Certified correlations of the spin-(½, 2) Heisenberg cross-coupled ladder

Each cell n ∈ ℤ has spins aₙ and bₙ of lengths ½ and 2 (ħ = 1), and

H = Σₙ [aₙ·aₙ₊₁ + bₙ·bₙ₊₁ + 0.75 aₙ·bₙ + 2 (aₙ·bₙ₊₁ + bₙ·aₙ₊₁)].

Bound the mean of O = aₙ·bₙ₊₁, averaged over n, in every ground state, and then other correlations.

Bounds, including those on probabilities, are rounded outwards (lower ones down, upper ones up). Widths and probabilities come from the printed bounds.

The spectrum of O runs from −1.5 to 1. A matrix-product state of bond dimension χ = 48 has energy at most U = −8.8113 per cell. A ground state of H is a trial state for H + tΣₙO, so if that operator's energy is at least L(t), then t⟨O⟩ ≥ L(t) − U.

For t = −2, that operator is the sum of the translates of

K = a₂·a₃ + 0.55 b₁·b₂ + 0.45 b₂·b₃ + 0.6 a₂·b₂ + 0.15 a₃·b₃ + 0.3 b₁·a₂ + 1.7 b₂·a₃.

The lowest sectors of K begin at −6.174 for total spin 1, −7.1162 for 2 and −7.095 for 3. So ⟨O⟩ ≤ (−7.117 + 8.8113)/(−2) ≤ −0.847.

Averaged over translations, any state's density matrix on the consecutive sites a₁, b₁, a₂, b₂, a₃, b₃, a₄ (written a₁…a₄) has equal marginals on its first and last five spins. Minimizing the energy over all such matrices, at round values of t picked with hindsight from the optimization below, gives:

t | L(t) | ⟨O⟩
−5 | −8.136 | ≤ −0.135
−2 | −7.052 | ≤ −0.879
−1 | −8.030 | ≤ −0.781
2 | −11.837 | ≥ −1.513
5 | −16.065 | ≥ −1.451
10 | −23.361 | ≥ −1.455

With t optimized for each side, and shown rounded, the interval closes as follows. Each row rests on separate certificates, which are not printed. At infinite t, H drops out, which leaves a bound on O alone, such as an end of its spectrum. Widths are fractions of the operator's spectral range.

best cluster tried of each length, by L(0) | L(0) | best t (lower, upper) | ⟨O⟩ | width | time
a₁…b₂ | −10.923 | ∞, −2.386 | −1.5 to −0.559 | 38% | 0.06 s
b₁…b₃ | −9.358 | 9.6, −1.885 | −1.472 to −0.851 | 25% | 0.1 s
a₁…b₃ | −9.206 | 6.1, −1.77 | −1.458 to −0.865 | 24% | 0.3 s
a₁…a₄ | −9.206 | 6.1, −1.84 | −1.450 to −0.881 | 23% | 0.7 s

Without any U, a₁…a₄ allows −1.5 to 1; with U = −7.49999 (χ = 1), −1.5 to −0.328; with U = −8.223 (χ = 2), −1.498 to −0.611; with U = −8.631 (χ = 4), −1.473 to −0.790.

The same method bounds other means. The last two columns, from the density matrix that gives L(0) and from the trial state, are uncertified.

operator | spectral range | proved on a₁…a₄ | width | at L(0) | trial state
aₙ·aₙ₊₁ | 1 | −0.381 to −0.048 | 33% | −0.240 | −0.232
bₙ·bₙ₊₁ | 10 | −4.881 to −4.277 | 6.0% | −4.740 | −4.499
aₙ·bₙ | 2.5 | 0.738 to 1 | 10% | 0.980 | 0.974
aₙ·bₙ₊₁ | 2.5 | −1.450 to −0.881 | 23% | −1.240 | −1.203
bₙ·aₙ₊₁ | 2.5 | −1.450 to −0.881 | 23% | −1.240 | −1.203
bₙ·aₙ₊₂ | 2.5 | 0.659 to 1 | 14% | 0.980 | 0.870
aₙ·aₙ₊₂ | 1 | 0.129 to 0.25 | 12% | 0.250 | 0.215
bₙ·bₙ₊₂ | 10 | 3.199 to 4 | 8.0% | 4.000 | 3.610
aₙ·bₙ₊₂ | 2.5 | 0.628 to 1 | 15% | 0.980 | 0.870

These averages over n have consequences. The spins bₙ and bₙ₊₁ are entangled for at least some n, as −4.277 < −4, the limit for separable states. The term 0.75 aₙ·bₙ has a positive mean energy, at least 0.553. The spins aₙ and bₙ₊₁ add up to 3/2 with mean probability 75.2 to 98.0%. The spins bₙ and aₙ₊₁ add up to 3/2 with mean probability 75.2 to 98.0%.